A wire network of eight cells at flux 3/10 per square

· 1 2 2 ·
3 1 4 4 5
6 1 7 · ·
1 1 8 · ·

Equal digits mark the unit squares of one cell, and thin wires follow the cells' outlines. With f = 3/10 flux quanta per square, bound the lowest eigenvalue λ of (−i d/ds − a)², where a is the vector potential along a wire and junctions are Kirchhoff. In a superconductor, λ sets the Little–Parks shift of Tc.

Bounds are rounded outwards (lower ones down, upper ones up). Percentages come from the printed bounds.

From the picture's lower left corner, the junctions are at A(2, 4), B(1, 3), C(2, 3), D(4, 3), E(0, 2), F(1, 2), G(2, 2), H(3, 2), I(4, 2), J(0, 1), K(2, 1), L(3, 1), M(2, 0). A ring of length P whose flux is δ from an integer costs at least (2πδ/P)². Share out each wire's kinetic energy among rings:

cells enclosed | wires | P | flux | level | share | share×level ≥
1 | AB AC BF CG FJ GK JM KM | 12 | 3/2 | π²/144 | 3/5 | 0.0411
2 | AC AD CD | 6 | 3/5 | 4π²/225 | 1/5 | 0.0350
3 | BE BF EF | 4 | 3/10 | 9π²/400 | 1/5 | 0.0444
4 | CD CG DI GH HI | 6 | 3/5 | 4π²/225 | 1/5 | 0.0350
5 | DI DI′ | 4 | 3/10 | 9π²/400 | 1/5 | 0.0444
6 | EF EJ FJ | 4 | 3/10 | 9π²/400 | 1/5 | 0.0444
7 | GH GK HL KL | 4 | 3/10 | 9π²/400 | 1/5 | 0.0444
8 | KL KM LM | 4 | 3/10 | 9π²/400 | 1/5 | 0.0444
2, 4, 5 | AC AD CG DI′ GH HI | 10 | 3/2 | π²/100 | 1/10 | 0.0098
1, 3, 6, 8 | AB AC BE CG EJ GK JM KL LM | 14 | 12/5 | 4π²/1225 | 1/10 | 0.0032
1, 2, 3, 4, 6, 7 | AB AD BE DI EJ HI HL JM KL KM | 16 | 18/5 | π²/400 | 1/10 | 0.0024
1, 2, 3, 4, 7, 8 | AB AD BE DI EF FJ HI HL JM LM | 18 | 18/5 | 4π²/2025 | 1/10 | 0.0019
1, 2, 4, 6, 7, 8 | AB AD BF DI EF EJ HI HL JM LM | 16 | 18/5 | π²/400 | 1/10 | 0.0024

No wire's shares may exceed 1 in all, and each wire collects share×level from every ring through it. The phase θ is for later.

wire | cells beside it | ℓ | θ = 2πf∫x dy | share used | cost per probability
AB | 1 | 2 | −3π/5 | 1 | 0.0411 + 0.0032 + 0.0024 + 0.0019 + 0.0024 = 0.0510
AC | 1, 2 | 1 | −6π/5 | 1 | 0.0411 + 0.0350 + 0.0098 + 0.0032 = 0.0891
AD | 2 | 3 | −12π/5 | 3/5 | 0.0350 + 0.0098 + 0.0024 + 0.0019 + 0.0024 = 0.0515
BE | 3 | 2 | 0 | 1/2 | 0.0444 + 0.0032 + 0.0024 + 0.0019 = 0.0519
BF | 1, 3 | 1 | −3π/5 | 9/10 | 0.0411 + 0.0444 + 0.0024 = 0.0879
CD | 2, 4 | 2 | 0 | 2/5 | 0.0350 + 0.0350 = 0.0700
CG | 1, 4 | 1 | −6π/5 | 1 | 0.0411 + 0.0350 + 0.0098 + 0.0032 = 0.0891
DI | 4, 5 | 1 | −12π/5 | 7/10 | 0.0350 + 0.0444 + 0.0024 + 0.0019 + 0.0024 = 0.0861
DI′ | 5 | 3 | −3π | 3/10 | 0.0444 + 0.0098 = 0.0542
EF | 3, 6 | 1 | 0 | 3/5 | 0.0444 + 0.0444 + 0.0019 + 0.0024 = 0.0931
EJ | 6 | 1 | 0 | 1/2 | 0.0444 + 0.0032 + 0.0024 + 0.0024 = 0.0524
FJ | 1, 6 | 2 | −3π/5 | 9/10 | 0.0411 + 0.0444 + 0.0019 = 0.0874
GH | 4, 7 | 1 | 0 | 1/2 | 0.0350 + 0.0444 + 0.0098 = 0.0892
GK | 1, 7 | 1 | −6π/5 | 9/10 | 0.0411 + 0.0444 + 0.0032 = 0.0887
HI | 4 | 1 | 0 | 3/5 | 0.0350 + 0.0098 + 0.0024 + 0.0019 + 0.0024 = 0.0515
HL | 7 | 1 | −9π/5 | 1/2 | 0.0444 + 0.0024 + 0.0019 + 0.0024 = 0.0511
JM | 1 | 3 | 0 | 1 | 0.0411 + 0.0032 + 0.0024 + 0.0019 + 0.0024 = 0.0510
KL | 7, 8 | 1 | 0 | 3/5 | 0.0444 + 0.0444 + 0.0032 + 0.0024 = 0.0944
KM | 1, 8 | 1 | −6π/5 | 9/10 | 0.0411 + 0.0444 + 0.0024 = 0.0879
LM | 8 | 2 | −9π/5 | 1/2 | 0.0444 + 0.0032 + 0.0019 + 0.0024 = 0.0519

The cheapest wire bounds the whole, so λ ≥ 0.0510, set by AB and JM. From above, London's trial state has constant modulus. If its phase winds (2, 1, 0, 1, 0, 0, 0, 0) times around the cells, its loop currents 2πj obey Kirchhoff's equations, with lengths as resistances and winding − flux as the source:

12j₁ − j₂ − j₃ − j₄ − 2j₆ − j₇ − j₈ = 2 − 3/2
−j₁ + 6j₂ − 2j₄ = 1 − 3/5
−j₁ + 4j₃ − j₆ = −3/10
−j₁ − 2j₂ + 6j₄ − j₅ − j₇ = 1 − 3/5
−j₄ + 4j₅ = −3/10
−2j₁ − j₃ + 4j₆ = −3/10
−j₁ − j₄ + 4j₇ − j₈ = −3/10
−j₁ − j₇ + 4j₈ = −3/10

Thus j ≈ (0.02121, 0.09745, −0.09152, 0.08173, −0.05457, −0.08728, −0.07114, −0.08748), and Σj×(right side) ≈ 0.1999. Times 4π², over the total length 31, this gives λ ≤ 0.2546. The windings (2, 0, 0, 1, 0, 0, 0, 0) give the next-lowest value, 0.2593.

Solving on each wire gives an exact count. The levels below k² number Σ⌊kℓ/π⌋ plus the negative pivots of the Hermitian matrix with diagonal Σ cot kℓ and off-diagonals −Σexp(iθ)/sin kℓ.

Here every kℓ is below π, so only the pivots count.

k | pivots, A to M | count
0.4717 | 2.84, 2.87, 2.62, 2.37, 4.03, 1.57, 3.50, 4.50, 1.25, 1.10, 4.01, 1.88, 0.0033 | 0
0.4718 | 2.84, 2.87, 2.62, 2.37, 4.03, 1.57, 3.50, 4.50, 1.25, 1.10, 4.01, 1.87, −0.00034 | 1

The count gives 0.222500 ≤ λ ≤ 0.222596. The rings reach 23% of that upper bound, and London's exceeds it by 14%.

The three methods at this and other fields:

flux f | rings' bound, best shares | λ | London's bound | windings
1/16 | 0.0227 | 0.0512 to 0.0513 | 0.0565 | (1, 0, 0, 0, 0, 0, 0, 0)
1/8 | 0.0369 | 0.0727 to 0.0728 | 0.0885 | (1, 0, 0, 0, 0, 0, 0, 0)
3/16 | 0.0446 | 0.118 to 0.119 | 0.146 | (1, 0, 0, 1, 0, 0, 0, 0)
1/4 | 0.0582 | 0.182 to 0.183 | 0.203 | (2, 0, 0, 1, 0, 0, 0, 0)
3/10 | 0.0549 | 0.222500 to 0.222596 | 0.255 | (2, 1, 0, 1, 0, 0, 0, 0)
3/8 | 0.0377 | 0.202 to 0.203 | 0.322 | (2, 1, 1, 1, 0, 0, 0, 0)
1/2 | 0.0482 | 0.167 to 0.168 | 0.357 | (2, 1, 0, 1, 1, 1, 0, 1)